A Delsarte–Yudin test of the roots of D₁₀ as a ground state of −r on S⁹

N = 180 classical particles lie on the unit sphere in ℝ¹⁰, and r is the chord between two. The energy E sums −r over all 16110 pairs, and E₀ is its minimum. The candidate is the vectors in ℝ¹⁰ with 2 entries ±1 and any others 0, normalized.

Bounds are rounded outwards (lower ones down, upper ones up). Unlike other decimals, differences from a bound (also as percentages) use its printed value, and shares of the slack are rounded so that they add up.

A vector that shares j nonzero positions with a given one, i of them with the opposite sign, can be chosen in C(2, j) C(j, i) C(8, 2 − j) 2^(2 − j) ways, and the inner product is (j − 2i)/2.

With t = x·y = 1 − r²/2, a pair has f(t) = −(2 − 2t)^(1/2). The zonal polynomials of S⁹ are P₁ = t, P₂ = (10t² − 1)/9, P₃ = (4t³ − t)/3, P₄ = (56t⁴ − 24t² + 1)/33, P₅ = (224t⁵ − 140t³ + 15t)/99, P₆ = (1344t⁶ − 1120t⁴ + 210t² − 5)/429, … Decimals are calculated from unrounded values, and then rounded.
t | partners n | f | P₂ | P₃ | P₄ | P₅
−1 | 1 | −2 | 1 | −1 | 1 | −1
−1/2 | 32 | −1.7320508 | 1/6 | 0 | −1/22 | 1/33
0 | 114 | −1.4142136 | −1/9 | 0 | 1/33 | 0
1/2 | 32 | −1 | 1/6 | 0 | −1/22 | −1/33
So E/N = ½ Σ n f = −125.32299. The candidate's structure factors S_k = 1 + Σ n P_k are S₁ = 0, S₂ = 0, S₃ = 0, S₄ = 28/11, S₅ = 0, S₆ = 64/143, so it's a 3-design. Any configuration's S_k are sums of squares, and for h = Σ c_k P_k,
2E/N = 180c₀ − h(1) + Σ n (f − h) + Σ_(k≥1) c_k S_k.
A bound needs h ≤ f and c₁, c₂, … ≥ 0.

Interpolating f at its own −1, −1/2, −1/2, 0, 0, 1/2, 1/2 gives Newton coefficients −2, 0.53589838, 0.082903769, 0.033744674, 0.018687605, 0.019104148, 0.023190697, and h = −1.3948762 + 0.73349429 P₁ + 0.18644161 P₂ + 0.089988696 P₃ + 0.048332717 P₄ + 0.023817541 P₅ + 0.0074023877 P₆. It proves E₀/N ≥ −125.3862, and misses the candidate by (c₄S₄ + c₆S₆)/2 ≈ 0.0632.

In an ideal 5-design, the 179 partners would have Σt = −1, Σt² = 17, Σt³ = −1, Σt⁴ = 7/2, Σt⁵ = −1. Gauss quadrature puts them at the roots of 92t³ + 36t² − 17t − 3, that is at −0.6072, −0.1477, 0.3636, with weights 17.04, 96.88, 65.07. Let h touch f nearby. The divided differences of f at −2/3, −2/3, 0, 0, 1/3, 1/3 are
order 0: −1.8257419, −1.8257419, −1.4142136, −1.4142136, −1.1547005, −1.1547005
order 1: 0.54772256, 0.61729244, 0.70710678, 0.77853907, 0.8660254
order 2: 0.10435483, 0.13472151, 0.21429687, 0.262459
order 3: 0.045550014, 0.079575367, 0.14448637
order 4: 0.034025352, 0.064911003
order 5: 0.03088565
Newton's products expand as
t + 2/3 = 2/3 + P₁
(t + 2/3)² = 49/90 + (4/3) P₁ + (9/10) P₂
(t + 2/3)²t = 2/15 + (25/36) P₁ + (6/5) P₂ + (3/4) P₃
(t + 2/3)²t² = 5/72 + (1/3) P₁ + (11/14) P₂ + P₃ + (33/56) P₄
(t + 2/3)²t²(t − 1/3) = 11/1080 + (5/56) P₁ + (53/210) P₂ + (15/32) P₃ + (33/56) P₄ + (99/224) P₅
So h = −1.3950273 + 0.73259372 P₁ + 0.18310852 P₂ + 0.082665512 P₃ + 0.038251126 P₄ + 0.013650354 P₅. The slack f − h = (t + 2/3)²t²(t − 1/3)² f⁽⁶⁾(ξ)/720 is nonnegative, like every derivative of f. Hence E₀/N ≥ (180c₀ − h(1))/2 ≈ (180 × (−1.3950273) − (−0.34475807))/2, and
−125.3801 ≤ E₀/N ≤ −125.3229.

These bounds differ by 0.0572, which is 12% of the 0.491 saved over random positions. Of the slack, 2.3% comes from t = −1, 2.2% from t = −1/2, 10.2% from t = 1/2 and 85.3% from S₄. The candidate is not a ground state: numerical descent reaches a verified E/N ≤ −125.3744, which is below the candidate's E/N by 0.0514, or 90% of the gap. So −125.3801 ≤ E₀/N ≤ −125.3744.

Lower degrees give −127.0 (degree 1, contacts at −0.006), −125.86 (degree 2, contacts at −1, 0.09), −125.423 (degree 3, contacts at −0.335, 0.282) and −125.389 (degree 4, contacts at −1, −0.255, 0.327).